Exactly solvable pieces for the spin-1 Heisenberg model on the square-kagome lattice with the diagonals of its squares, J = (−1/4, 1/3, 1)

Spins 1 sit on the infinite square-kagome lattice with the diagonals of its squares. Its 2D cell has six sites (A1 to A4, B1, B2), and B2(−1,0) is B2 shifted by (−1,0) cells. Each cell's 14 bonds form three symmetry classes:
class 1, J₁ = −1/4: A1–B1, A1–B2(−1,0), A2–B1(0,−1), A2–B2, A3–B1(0,−1), A3–B2(−1,0), A4–B1, A4–B2 (making a connected net)
class 2, J₂ = 1/3: A1–A3, A1–A4, A2–A3, A2–A4 (making squares)
class 3, J₃ = 1: A1–A2, A3–A4 (diagonals, making dimers)
H = Σ J Sᵢ·Sⱼ counts each bond once, with ħ = 1. Bound the ground-state energy per site, e.

Decimal bounds are rounded outwards (lower ones down, upper ones up). Gaps and percentages come from the printed numbers.

Let cₖ be the mean of ⟨S·S⟩ over class k. The classes have 4/3, 2/3 and 1/3 bonds per site, so e = −(1/3)c₁ + (2/9)c₂ + (1/3)c₃. An operator inequality on a small piece, averaged over its symmetry copies, constrains c₁, c₂ and c₃ in any state. Minimizing e under such constraints gives a lower bound. A piece's sites are numbered as listed, and a sum of spins shares its letter with its quantum number.

Single bonds allow −2 ≤ c₁, c₂, c₃ ≤ 1, so e ≥ −13/9, with the optimum c = (1, −2, −2).

Stars.
(a) On the two-arm star {A1, A2, A3}, K = S₂+S₃ and T = S₁+K give S₁·K = (1/2)T(T+1) − (1/2)K(K+1) − 1, with minimum −3 at (K, T) = (2, 1) (next −2 at (1, 0), then −1 at (1, 1) and (2, 2)). Its bonds 1–3 (class 2) and 1–2 (class 3) give c₂ + c₃ ≥ −3, which the last optimum's −4 violates.
By c₁ ≤ 1, c₃ ≥ −2 and (a), e = (1/3)(−c₁) + (1/9)c₃ + (2/9)(c₂ + c₃) ≥ −1/3 − 2/9 − 2/3 = −11/9, now at c = (1, −1, −2).

Simplices.
(b) On the tetrahedron {A1, A2, A3, A4}, T = S₁+S₂+S₃+S₄ gives S₁·S₂ + S₁·S₃ + S₁·S₄ + S₂·S₃ + S₂·S₄ + S₃·S₄ = (1/2)T(T+1) − 4, with minimum −4 at T = 0 (next −3 at 1, then −1 at 2). Its bonds 1–3, 1–4, 2–3, 2–4 (class 2) and 1–2, 3–4 (class 3) give 4c₂ + 2c₃ ≥ −4, which the last optimum's −8 violates.
By c₁ ≤ 1, c₃ ≥ −2 and (b), e = (1/3)(−c₁) + (2/9)c₃ + (1/18)(4c₂ + 2c₃) ≥ −1/3 − 4/9 − 2/9 = −1, now at c = (1, 0, −2).

Complete multipartite pieces.
(c) On the square {A1, A3, A2, A4} (opposite corners first), K = S₁+S₂, L = S₃+S₄ and T = K+L give K·L = (1/2)T(T+1) − (1/2)L(L+1) − (1/2)K(K+1), with minimum −6 at (K, L, T) = (2, 2, 0) (next −5 at (2, 2, 1)). Its bonds 1–4, 2–3 (class 2) and 1–3, 2–4 (class 3) give 2c₂ + 2c₃ ≥ −6, which the last optimum's −4 satisfies.
They gain nothing, as c = (1, 0, −2) still satisfies all 4 inequalities kept for these pieces. The others aren't listed here.

Pieces with weighted inner bonds.
(d) On the triangle {B1, A1, A4}, K = S₂+S₃ and T = S₁+K give −2S₁·K + S₂·S₃ = −T(T+1) + (3/2)K(K+1), with minimum −3 at (K, T) = (1, 2) and (2, 3) (next −2 at (0, 1), then 1 at (1, 1)). Its bonds 1–2, 1–3 (class 1) and 2–3 (class 2), counted with their weights, give −4c₁ + c₂ ≥ −3, which the last optimum's −4 violates.
By c₃ ≥ −2, (b) and (d), e = (19/72)c₃ + (5/144)(4c₂ + 2c₃) + (1/12)(−4c₁ + c₂) ≥ −19/36 − 5/36 − 1/4 = −11/12, now at c = (3/4, 0, −2).

Trial states give upper bounds.
Point the spins in a plane, with A1 at 0°, A2 at 180°, A3 at 90°, A4 at 270°, B1 at 315°, B2 at 225°, and turn them by 180° and 180° per cell along the two axes. Then c₁ = cos 45°, c₂ = cos 90° and c₃ = cos 180°, so e ≤ −0.5690.
Put A2, A4 and B2 down and A1, A3 and B1 up, reversing with each step along the first axis. Then 2 of 8, 2 of 4 and 2 of 2 bonds are antiparallel, so c = (1/2, 0, −1) and e ≤ −1/2 = −0.5.
On each antiparallel bond of class 3, with i up and j down, now apply exp(−2iθ SˣᵢSʸⱼ), and write s = sin θ, u = cos θ. These gates commute, and a partner of spin S shortens a site's mean spin by u^(2S). Summing 2S over a site's partners gives m = 2 (A1, A2, A3, A4) and 0 (B1, B2). With g = uᵐ⁻¹, a gated bond's ⟨S·S⟩ is multiplied by gᵢgⱼ + s(gᵢ + gⱼ), and any other's by u^(2S) for each partner that its ends don't share:
  c₁ = (1/2)u²
  c₂ = 0
  c₃ = −u² − 2su
At s = 0.45, c ≈ (0.3987, 0, −1.6012) and e ≤ −0.6666.
Or isolate the bonds {A1, A2} and {A3, A4}, repeated in every cell, and leave the other two spins unpolarized. Rotation-averaged ground states make all other bonds vanish. So e ≤ (−2 × 2)/6 = −2/3 < −0.6666.

Each row keeps the pieces above it, except in the last column. Gaps run from the exact fractions above to the −2/3 of the product of pieces, relative to its magnitude.
pieces added | inequalities kept for these pieces (the strongest for each left side) | e ≥ | gap | e ≥ from these and single bonds
single bonds | 6 | −1.4445 | 117% | −1.4445
stars | 13 | −1.2223 | 83% | −1.2223
simplices | 2 | −1.0000 | 50% | −1.0000
complete multipartite pieces | 4 | −1.0000 | 50% | −1.2223
pieces with weighted inner bonds | 98 | −0.9167 | 38% | −0.9167
The last column also rests on:
  2c₂ + 2c₃ ≥ −4, from weights 2 (2–3) and 1 (1–2, 1–3) on the triangle {A1, A3, A4}
  for complete multipartite pieces, e = (1/3)(−c₁) + (1/9)c₃ + (1/9)(2c₂ + 2c₃) ≥ −1/3 − 2/9 − 2/3 = −11/9
  for pieces with weighted inner bonds, e = (7/36)c₃ + (5/72)(2c₂ + 2c₃) + (1/12)(−4c₁ + c₂) ≥ −7/18 − 5/18 − 1/4 = −11/12
Of the inequalities kept in all rows together, 112 aren't printed above, as no bound in the table needs them.

So −0.9167 ≤ e ≤ −0.6666. The product of pieces, with c = (0, 0, −2), leaves slack 0 in c₃ ≥ −2, 0 in (b) and 3 in (d). Multiplied by 19/72, 5/144 and 1/12, that is 0%, 0% and 100% of the gap of 1/4. With e ≤ −2/3, single bonds and the lettered inequalities force c₁ ≥ 0.000; c₂ ≥ −0.474; c₃ ≤ −1.052. Separable pairs have c₃ ≥ −1, so there are entangled bonds in class 3.